LiH³⁺ at a bond length of 0.4 in a magnetic field of 15: a lower bound from the local energy, built term by term

An electron moves around two fixed nuclei on the z axis: A, of charge 3, at z = −0.2, and B, of charge 1, at z = 0.2. Its distances are a from A, b from B and ρ from the axis. A magnetic field of strength 15 is parallel to z. In the symmetric gauge, and with spin left out, it adds 15²/8 times the squared distance from the axis. E is the lowest level with angular momentum 0 about the z axis. In atomic units, without the constant Coulomb energy between A and B,
  H = −∇²/2 + V, with V = −3/a − 1/b + 225ρ²/8.
A large variational calculation gives E ≈ −3.71900 (computed), and the continuum starts at 7.5. The task is to prove a lower bound without a basis set.

Use the prolate spheroidal coordinates λ = 5(a + b)/2 and μ = 5(a − b)/2, and let p = λ² − μ², so that λ ≥ 1, −1 ≤ μ ≤ 1 and V = 9(1 − μ²)(λ² − 1)/8 − 20λ/p + 10μ/p. The lowest state is unique and has no nodes, so it is a function of λ and μ. With Δ = ∇²,
  |∇λ|² = 25(λ² − 1)/p, |∇μ|² = 25(1 − μ²)/p, ∇λ·∇μ = 0, Δλ = 50λ/p, Δμ = −50μ/p.

The local energy of φ = exp(−S) is
  W = Hφ/φ = V + ΔS/2 − |∇S|²/2.
For any state ψ of this form, integration by parts gives ⟨ψ|H − W|ψ⟩ = ∫|∇ψ − ψ∇φ/φ|²/2 ≥ 0, so E ≥ inf W (Barta's inequality). Here S must be finite inside the region. It may have cusps, but no kink across a surface, which would add a delta function to W. W is concave in the coefficients of S, so optimizing them is a convex problem with one constraint for each configuration, and only a few constraints are active. Adding a multiple of f to S changes W at the rate Δf/2 − ∇S·∇f. It can raise the best bound by at most its coefficient times the sum of these rates, weighted by the active constraints' Lagrange multipliers. Limits are for ε → 0⁺. Where W diverges, the constraint is that its leading coefficient is not negative, and the rates are those of that coefficient. The rates use the printed coefficients. Multipliers and optimized values are only computed. The multipliers add up to 1, apart from those where W diverges, and negligible ones are left out. “Proved” means that W ≥ the bound, with its denominators cleared, was verified rigorously for all configurations by Bernstein subdivision. Proved bounds are rounded down, and the gaps and their percentages come from the bounds and E as printed.

Start with S = αλ + βμ, for which
  W = −25α²(λ² − 1)/(2p) − 25β²(1 − μ²)/(2p) + 9(1 − μ²)(λ² − 1)/8 + 5(5α − 4)λ/p + 5(2 − 5β)μ/p.
With β = 0.4 and α = 0.8, E ≥ −8 is proved, which leaves a gap of 4.3 to the computed E.
At the optimum, the active constraints are:
  (1) λ = 3, μ = 1 (on the axis, 0.40 from B): W = −25α²/2 + 75α/8 − 25β/8 − 25/4, multiplier 1
  (2) λ = 1, μ = ε − 1 (at A): εW → 25α/2 + 25β/2 − 15, multiplier 0.55
  (3) λ = 1 + ε, μ = 1 (at B): εW → 25α/2 − 25β/2 − 5, multiplier 0.3
Constraint (1) lies on μ = 1, where
  W = −25α²/2 + 5(2 − 5β)/(λ² − 1) + 5(5α − 4)λ/(λ² − 1).

Each new term comes from a scan of simple ones, with constants sized from the variational wave function. Every candidate in turn is added, with all the coefficients roughly optimized, and one is picked by how much of the gap it closes, with a penalty for a long Δf. The other candidates shown are sampled afterwards, favouring those that gain, but leaving out any that beat it or nearly tie. Pairs of the candidates shown are tried too, though some may be skipped. A pair is kept only if it looks clearly better than those tried that include the term picked and have no tiny coefficient. The search also tries dropping a term that it added earlier, or changing any constant in it. These tries are reported only when they are adopted.

Round 1. About 70 candidates are tried for a term γf, including these:
  f = ln(1 + μ²), Δf = (50(1 − 3μ²)/(1 + μ²) + 100(μ⁴ − μ²)/(1 + μ²)²)/p.
  f = ln(2 + λ − μ), Δf = (50(λ + μ)/(2 + λ − μ) + 25(μ² − λ²)/(2 + λ − μ)²)/p.
  f = λ²(1 − μ²), Δf = −50(1 − 2λ² − μ²)/p.
  f = ln(1 + λ − μ), Δf = (50(λ + μ)/(1 + λ − μ) + 25(μ² − λ²)/(1 + λ − μ)²)/p.
With all the coefficients optimized again:
  f | rates at (1), (2), (3) | weighted sum | best γ | bound
  ln(1 + μ²) | −3.1, −13, −13 | −14 | −0.11 | −6.9
  ln(2 + λ − μ) | −2.7, 0, 13 | 1.2 | no gain (meaning under about 1% of what is left to gain)
  λ²(1 − μ²) | 56, 25, 25 | 77 | 0.054 | −4.8
  ln(1 + λ − μ) | −3.9, 0, 25 | 3.6 | no gain
Keep λ²(1 − μ²), so that S = αλ + βμ + γλ²(1 − μ²).
With γ = 0.06, β = 0.43 and α = 0.71, E ≥ −4.83 is proved, which leaves a gap of 1.1.
At the optimum, the active constraints are:
  (1) λ = 1.82, μ = −0.59 (0.25 from A): multiplier 0.994
  (2) λ = 1.05, μ = 1 (on the axis, 0.010 from B): multiplier 0.006

Round 2. About 70 candidates are tried for a term δf, including these:
  f = λμ³, Δf = 50λ(3μ − 5μ³)/p.
  f = ln(λ² + μ²), Δf = 50(2 + λ² + μ²)/(λ² + μ²)².
  f = (1 − μ²)(λ² − 1)/(0.5 + λ), Δf = (100(λ² − μ²)/(0.5 + λ) + 150(λ − λ³ − λμ² + λ³μ²)/(0.5 + λ)² + 50(1 − 2λ² − μ² + λ⁴ + 2λ²μ² − λ⁴μ²)/(0.5 + λ)³)/p.
  f = ln(3 − μ²), Δf = (50(3μ² − 1)/(3 − μ²) + 100(μ⁴ − μ²)/(3 − μ²)²)/p.
  f = ln(0.1 + μ²), Δf = (50(1 − 3μ²)/(0.1 + μ²) + 100(μ⁴ − μ²)/(0.1 + μ²)²)/p.
With all the coefficients optimized again:
  f | rates at (1), (2) | weighted sum | best δ | bound
  λμ³ | −15, −530 | −18 | −0.025 | −4.43
  ln(λ² + μ²) | −4.8, 5.5 | −4.7 | −0.032 | −4.67
  (1 − μ²)(λ² − 1)/(0.5 + λ) | −5.6, 32 | −5.4 | −0.072 | −4.50
  ln(3 − μ²) | −2.0, 240 | −0.55 | −0.042 | −4.79
  ln(0.1 + μ²) | −10, −440 | −13 | −0.0041 | −4.76
Keep λμ³, so that S = αλ + βμ + γλ²(1 − μ²) + δλμ³.
With δ = −0.025, γ = 0.066, β = 0.44 and α = 0.7, E ≥ −4.45 is proved, which leaves a gap of 0.73.
At the optimum, the active constraints are:
  (1) λ = 1.85, μ = −0.53 (0.26 from A): multiplier 0.46
  (2) λ = 1.67, μ = 0.03 (0.33 from B): multiplier 0.45
  (3) λ = 1.55, μ = −1 (on the axis, 0.11 from A): multiplier 0.09
Constraint (3) lies on μ = −1, where
  W = −25(α − δ)²/2 + 5(5β − 2)/(λ² − 1) + 5(5α + 10δ − 4)λ/(λ² − 1) + 50γλ²/(λ² − 1).

Round 3. About 70 candidates are tried for a term ηf, including these:
  f = μ⁴, Δf = 100(3μ² − 5μ⁴)/p.
  f = (1 − μ²)(λ² − 1)/(5 + λ)², Δf = (100(λ² − μ²)/(5 + λ)² + 300(λ − λ³ − λμ² + λ³μ²)/(5 + λ)³ + 150(1 − 2λ² − μ² + λ⁴ + 2λ²μ² − λ⁴μ²)/(5 + λ)⁴)/p.
  f = λμ², Δf = 50(λ − 2λμ²)/p.
  f = λ/(2 + λ), Δf = (50λ/(2 + λ) + 50(1 − 2λ²)/(2 + λ)² + 50(λ³ − λ)/(2 + λ)³)/p.
  f = ln(5 + λ²μ²), Δf = −50(λ²μ² − 5)/(5 + λ²μ²)².
With all the coefficients optimized again:
  f | rates at (1), (2), (3) | weighted sum | best η | bound
  μ⁴ | 9.3, 0.048, −71 | −2.1 | −0.0077 | −4.42
  (1 − μ²)(λ² − 1)/(5 + λ)² | −0.35, −0.29, 1.2 | −0.18 | −1.5 | −4.21
  λμ² | 8.9, 15, −46 | 6.7 | 0.021 | −4.33
  λ/(2 + λ) | −0.98, −0.62, 0.39 | −0.69 | −0.28 | −4.26
  ln(5 + λ²μ²) | 2.1, 4.9, −6.4 | 2.6 | 0.075 | −4.30
Keep (1 − μ²)(λ² − 1)/(5 + λ)², so that S = αλ + βμ + γλ²(1 − μ²) + δλμ³ + η(1 − μ²)(λ² − 1)/(5 + λ)².
With η = −1.5, δ = −0.03, γ = 0.1, β = 0.41 and α = 0.7, E ≥ −4.24 is proved, which leaves a gap of 0.52.
At the optimum, the active constraints are:
  (1) λ = 2.09, μ = −0.56 (0.31 from A): multiplier 0.71
  (2) λ = 1, μ = 0.09 (between A and B, 0.18 from B): multiplier 0.16
  (3) λ = 1.74, μ = −1 (on the axis, 0.15 from A): multiplier 0.13
Constraint (2) lies on λ = 1, where
  W = 25γ + 25η/18 + 75δμ + 5(5α − 4)/(1 − μ²) + 5(2 − 5β)μ/(1 − μ²) + 50γμ²/(1 − μ²) − 50δμ³/(1 − μ²) − 25(β − 2γμ + 3δμ²)²/2.

Round 4. About 60 candidates are tried for a term ζf, including these:
  f = ln(1 + μ²).
  f = 1/(5 + λ + μ), Δf = −250/((5 + λ + μ)³(λ + μ)).
  f = μ⁴/λ², Δf = 150(2μ²/λ² − μ⁴/λ⁴ − 3μ⁴/λ²)/p.
  f = μ²/λ², Δf = 50(1/λ² − 3μ²/λ⁴ − 2μ²/λ²)/p.
  f = μ⁴.
  f = ln(2 + λ² − μ²), Δf = (100(λ² − μ² − λ⁴ + μ⁴)/(2 + λ² − μ²)² − 50(2 − 3λ² − 3μ²)/(2 + λ² − μ²))/p.
  f = ln(λ² + μ²).
With all the coefficients optimized again:
  f | rates at (1), (2), (3) | weighted sum | best ζ | bound
  ln(1 + μ²) | 1.4, 22, −12 | 3.0 | 0.029 | −4.16
  1/(5 + λ + μ) | 0.23, −0.24, −0.34 | 0.081 | 3.1 | −4.01
  μ⁴/λ² | 2.2, 1.2, −9.3 | 0.55 | no gain
  μ²/λ² | 2.3, 22, −1.2 | 5.0 | 0.021 | −4.13
  μ⁴ | 7.7, 1.2, −49 | −0.71 | no gain
  ln(2 + λ² − μ²) | −6.6, 9.2, 5.8 | −2.5 | −0.11 | −4.03
  ln(λ² + μ²) | −8.8, 72, −6.5 | 4.4 | 0.029 | −4.15
Keep 1/(5 + λ + μ), so that S = αλ + βμ + γλ²(1 − μ²) + δλμ³ + η(1 − μ²)(λ² − 1)/(5 + λ)² + ζ/(5 + λ + μ).
With ζ = 3, η = −1.4, δ = −0.022, γ = 0.088, β = 0.515 and α = 0.793, E ≥ −4.02 is proved, which leaves a gap of 0.30.

In all, S = 0.793λ + 0.515μ + 0.088λ²(1 − μ²) − 0.022λμ³ − 1.4(1 − μ²)(λ² − 1)/(5 + λ)² + 3/(5 + λ + μ)
gives E ≥ −4.02. The gap is 7.0% of the first one, and 2.7% of the binding energy. Optimized, all the terms give −4.01, and leaving out one that was added earlier would give:
  without λ²(1 − μ²): −5.7
  without λμ³: −4.21
  without (1 − μ²)(λ² − 1)/(5 + λ)²: −4.35